Rabi model with a Stark term: which of two sectors lies lower

A doublet (σz = ±1, σ₊ = σ₋† = |↑⟩⟨↓|) couples to an untruncated oscillator a. In units of a's quantum,
H = a†a + 0.5σz + 0.5σz a†a + 0.8(a + a†)(σ₊ + σ₋).
E₁ is the lowest energy among the states that H connects to |0,↓⟩ (no quanta), and E₂ the same for |0,↑⟩. Enclose E₂ − E₁.

Bounds are rounded outwards (lower ones down, upper ones up), and pivots are rounded down. Gaps come from the printed numbers.

First sector. aσ₊ annihilates |0,↓⟩, and a†σ₊ and a†σ₋ alternately generate |0,↓⟩, |1,↑⟩, |2,↓⟩, |3,↑⟩, |4,↓⟩, …. In this chain d(n) = ⟨n|H|n⟩ and β(n) = ⟨n−1|H|n⟩², counting sites from 0.
|2j,↓⟩: d(2j) = 2j − 0.5 − 0.5(2j) = j − 0.5, β(2j) = 0.64(2j).
|2j+1,↑⟩: d(2j+1) = (2j+1) + 0.5 + 0.5(2j+1) = 3j + 2, β(2j+1) = 0.64(2j+1).
Thus d = −0.5, 2, 0.5, 5, 1.5, 8, 2.5, 11, … and β = 0, 0.64, 1.28, 1.92, 2.56, 3.2, 3.84, 4.48, ….

Second sector. aσ₋ annihilates |0,↑⟩, and a†σ₋ and a†σ₊ alternately generate |0,↑⟩, |1,↓⟩, |2,↑⟩, |3,↓⟩, |4,↑⟩, ….
|2j,↑⟩: d(2j) = 2j + 0.5 + 0.5(2j) = 3j + 0.5, β(2j) = 0.64(2j).
|2j+1,↓⟩: d(2j+1) = (2j+1) − 0.5 − 0.5(2j+1) = j, β(2j+1) = 0.64(2j+1).
Thus d = 0.5, 0, 3.5, 1, 6.5, 2, 9.5, 3, … and β = 0, 0.64, 1.28, 1.92, 2.56, 3.2, 3.84, 4.48, ….

In the first sector, ψ = (50, −25, 29, −9, 7, −2, 1) has Σψ² = 4101 and Σdψ² = −1250 + 1250 + 420.5 + 405 + 73.5 + 32 + 2.5 = 933.5, and the links subtract 2(1250√0.64 + 725√1.28 + 261√1.92 + 63√2.56 + 14√3.2 + 2√3.84) ≥ 4623.3, so ⟨H⟩ ≤ (933.5 − 4623.3)/4101 ≤ −0.899. For any weight q > 0, a link can lower the energy by at most qψ(n)² + (β/q)ψ(n−1)², by a completed square. So H ≥ diag R, with R(n) = d(n) − q(n) − β(n+1)/q(n+1) and q(0) = 0. In the second sector, q(2j) = 1.25(2j) and q(2j+1) = 0.4(2j+1) give
R(2j) = 3j + 0.5 − 1.25(2j) − 1.6 = 0.5j − 1.1,
R(2j+1) = j − 0.4(2j+1) − 0.512 = 0.2j − 0.912.
Beyond site 6, R(n) ≥ R(7) = −0.312 ≥ x = −0.882, so there the pivots of H − x, eliminated inwards by p(n) = d(n) − x − β(n+1)/p(n+1), are at least q(n). From q(7) = 2.8, rounding down:
p(6): 10.382 − 4.48/2.8 → 8.782
p(5): 2.882 − 3.84/8.782 → 2.444
p(4): 7.382 − 3.2/2.444 → 6.072
p(3): 1.882 − 2.56/6.072 → 1.46
p(2): 4.382 − 1.92/1.46 → 3.066
p(1): 0.882 − 1.28/3.066 → 0.464
p(0): 1.382 − 0.64/0.464 → 0.002
All are positive, so E₂ ≥ −0.882 > −0.899 ≥ E₁.

Conversely, for E₂, ψ = (29, −50, 18, −17, 5, −3, 1) has Σψ² = 3989 and Σdψ² = 420.5 + 1134 + 289 + 162.5 + 18 + 9.5 = 2033.5, and the links subtract 2(1450√0.64 + 900√1.28 + 306√1.92 + 85√2.56 + 15√3.2 + 3√3.84) ≥ 5541.9, so ⟨H⟩ ≤ (2033.5 − 5541.9)/3989 ≤ −0.879. For E₁, q(2j) = 0.4(2j) and q(2j+1) = 1.25(2j+1) give
R(2j) = j − 0.5 − 0.4(2j) − 0.512 = 0.2j − 1.012,
R(2j+1) = 3j + 2 − 1.25(2j+1) − 1.6 = 0.5j − 0.85.
Beyond site 6, R(n) ≥ R(8) = −0.212 ≥ x = −0.901, and from q(7) = 8.75:
p(6): 3.401 − 4.48/8.75 → 2.889
p(5): 8.901 − 3.84/2.889 → 7.571
p(4): 2.401 − 3.2/7.571 → 1.978
p(3): 5.901 − 2.56/1.978 → 4.606
p(2): 1.401 − 1.92/4.606 → 0.984
p(1): 2.901 − 1.28/0.984 → 1.6
p(0): 0.401 − 0.64/1.6 → 0.001
Hence 0.017 ≤ E₂ − E₁ ≤ −0.879 + 0.901 = 0.022.

With more digits, and the two gaps' sum relative to the splitting of about 0.0193:
last site kept | E₁ | E₂ | both gaps/splitting | decided | time
1 | [−0.97, −0.73] | [−0.96, −0.58] | 32 | no | 6 ms
2 | [−0.923, −0.839] | [−0.91, −0.79] | 11 | no | 4 ms
4 | [−0.9015, −0.8963] | [−0.8827, −0.8755] | 0.64 | yes | 6 ms
7 | [−0.900287, −0.900269] | [−0.880965, −0.880942] | 0.0021 | yes | 9 ms
9 | [−0.90028252, −0.90028234] | [−0.88096026, −0.88096001] | 2.2e-5 | yes | 6 ms
So 0.01932208 ≤ E₂ − E₁ ≤ 0.01932251 from the last row, against 0.5 without the coupling. The last row's upper states have ⟨a†a⟩ ≈ 0.667 and ⟨σz⟩ ≈ −0.655, against ⟨a†a⟩ ≈ 1.06 and ⟨σz⟩ ≈ −0.402 (uncertified).

With the couplings scaled by λ:
λ | E₂ − E₁
0.25 | [0.425, 0.426]
0.5 | [0.275, 0.276]
0.75 | [0.124, 0.125]
1 | [0.0193, 0.0194]
1.25 | [−0.0187, −0.0186]
1.5 | [−0.0177, −0.0176]
2 | [−0.00327, −0.00326]
Both levels are continuous in λ, so they cross between λ = 1 and 1.25.